Zero-range trimers of two neutrons in a spin singlet and a ¹²Be core

Two neutrons in a spin singlet and a ¹²Be core are at rest in the continuum, with orbital angular momentum L = 0. Units are MeV and fm, with ħ²/2m = 20.74 and 1.74. The n–¹²Be and n–n pairs have zero-range s-wave forces, which act only while the third particle's wave number q is below Λ = 0.5. The scattering length is a₁ = −3, −10, −30, ∞, 50, 15 or 6 for the first, with a₂ = −18.7. Enclose the trimers' energies E = −B.

Bounds and ranges are rounded outwards (lower ends down, upper ends up), with λ and each entry of Schur's maximum rounded up. Percentage excesses come from the printed bounds.

Counting levels. Below the dimer threshold, the number of levels under −B equals the number of eigenvalues above 1 of the Skorniakov–Ter-Martirosian kernel K(q, q′) on 0 < q < Λ (Birman–Schwinger). With k = ħ²/2m, a pair ij and its spectator l have kinetic energy κp² + νq², where κ = kᵢ + kⱼ and ν = kₗ + kᵢkⱼ/κ, and d(q) is the pair's inverse scattering amplitude. Passing a particle k from a pair κ to a pair κ′ contributes w/(π sin φ) times the Legendre function Q₀(z) = artanh(1/z), where sin φ = k/√(κκ′) and w counts the exchanges:
n–¹²Be has κ = 22.48 and ν ≈ 22.35, so d₁(q) = √(0.9940q² + 0.04448B) − 1/a₁;
n–n has κ = 41.48 and ν = 12.11, so d₂(q) = √(0.2919q² + 0.02411B) − 1/a₂;
w = 1 and sin φ ≈ 0.07740 give K₁₁ ≈ 4.112 Q₀[(22.48q² + 22.48q′² + B)/(3.48qq′)]/√(d₁(q) d₁(q′));
w = √2 and sin φ ≈ 0.6792 give K₁₂ ≈ 0.6628 Q₀[(41.48q² + 22.48q′² + B)/(41.48qq′)]/√(d₁(q) d₂(q′)).
K is symmetric, and its other blocks vanish. These decimals are rounded, and everything is calculated from the unrounded κ, ν and sin φ.

Scale invariance. At B = 1/a = 0 and without the cut-off, each block multiplies q^(is − 1/2) by 2w sinh(φs)/[s sin 2φ cosh(πs/2)], with q measured in units of √κ. At s = 0 these form the matrix [1.0040, 2.1182; 2.1182, 0], whose top eigenvalue is at most λ = 2.679. It falls to 1 at s₀ ∈ [1.10437, 1.10438], so when every a is infinite there is an Efimov tower, with energy ratios tending to exp(2π/s₀) ≈ 295.7. Since Q₀ is positive and falls as B grows, Schur's test rules out levels below −B if d(q) ≥ λq√(ν/κ) for all q < Λ. Take a₁ = −30. The worst q is Λ, so B ≤ max of κ(λΛ√(ν/κ) + 1/a)² − νΛ², that is of 32.6 and 15.7.

Sharper tests. A trace of K² or K⁴ below 1 also excludes levels. For two-sided bounds, K is interpolated at n Gauss points on each of about 7 panels (more at shallower depths). Analyticity bounds the error in the Hilbert–Schmidt norm by a δ ∝ 3⁻ⁿ, and no eigenvalue moves by more. For the lowest level:
test | B ≥ | B ≤ | its excess over the best lower bound | time
Schur's test | – | 32.6 | 33419% | <0.01 s
tr K² < 1 | – | 0.270 | 178% | 0.08 s
tr K⁴ < 1 | – | 0.123 | 26% | 0.08 s
n = 7, δ ≈ 0.081 | 0.0026 | 0.20 | 106% | 0.2 s
n = 10, δ ≈ 0.0030 | 0.0943 | 0.101 | 3.8% | 0.2 s
n = 14, δ ≈ 3.7×10⁻⁵ | 0.097221 | 0.097296 | 0.039% | 0.2 s
n = 19, δ ≈ 1.5×10⁻⁷ | 0.09725818 | 0.09725889 | 0.00073% | 0.2 s
At that level K's largest eigenvalues in size are about 1.000, −0.596, 0.241, −0.151 and 0.061; all but the 1 are slack in the traces. The leading eigenvector is 63% n–¹²Be and 37% n–n. As the depth below threshold shrinks, the three highest eigenvalues rise (uncertified; the trace runs over all, unrounded):
depth | first | second | third | tr K²
10 | 0.1183 | 0.00190 | 4.4×10⁻⁵ | 0.01921
1 | 0.5655 | 0.0600 | 0.00756 | 0.4407
0.1 | 0.9965 | 0.2387 | 0.0601 | 1.431
0.01 | 1.172 | 0.3965 | 0.1400 | 2.094
0.001 | 1.211 | 0.4601 | 0.1921 | 2.315
1×10⁻⁵ | 1.216 | 0.4748 | 0.2119 | 2.369
1×10⁻⁷ | 1.217 | 0.4750 | 0.2123 | 2.370

The spectrum, with n = 19 (14 for the last column) and up to five levels. Depths are measured from the threshold.
a₁ | threshold B | depths of the levels | any other is shallower than
−3 | 0 | none found | 6×10⁻⁹
−10 | 0 | none found | 6×10⁻⁹
−30 | 0 | [0.09725, 0.09726] | 6×10⁻⁹
∞ | 0 | [0.1821, 0.1822] | 6×10⁻⁹
50 | 0.008992 | [0.2348, 0.2350] | 9×10⁻⁷
15 | 0.09991 | [0.3219, 0.3220] | 1×10⁻⁵
6 | 0.6244 | [0.3675, 0.3676] | 6×10⁻⁵
At a₁ = −30 the trimer is Borromean, as no pair binds.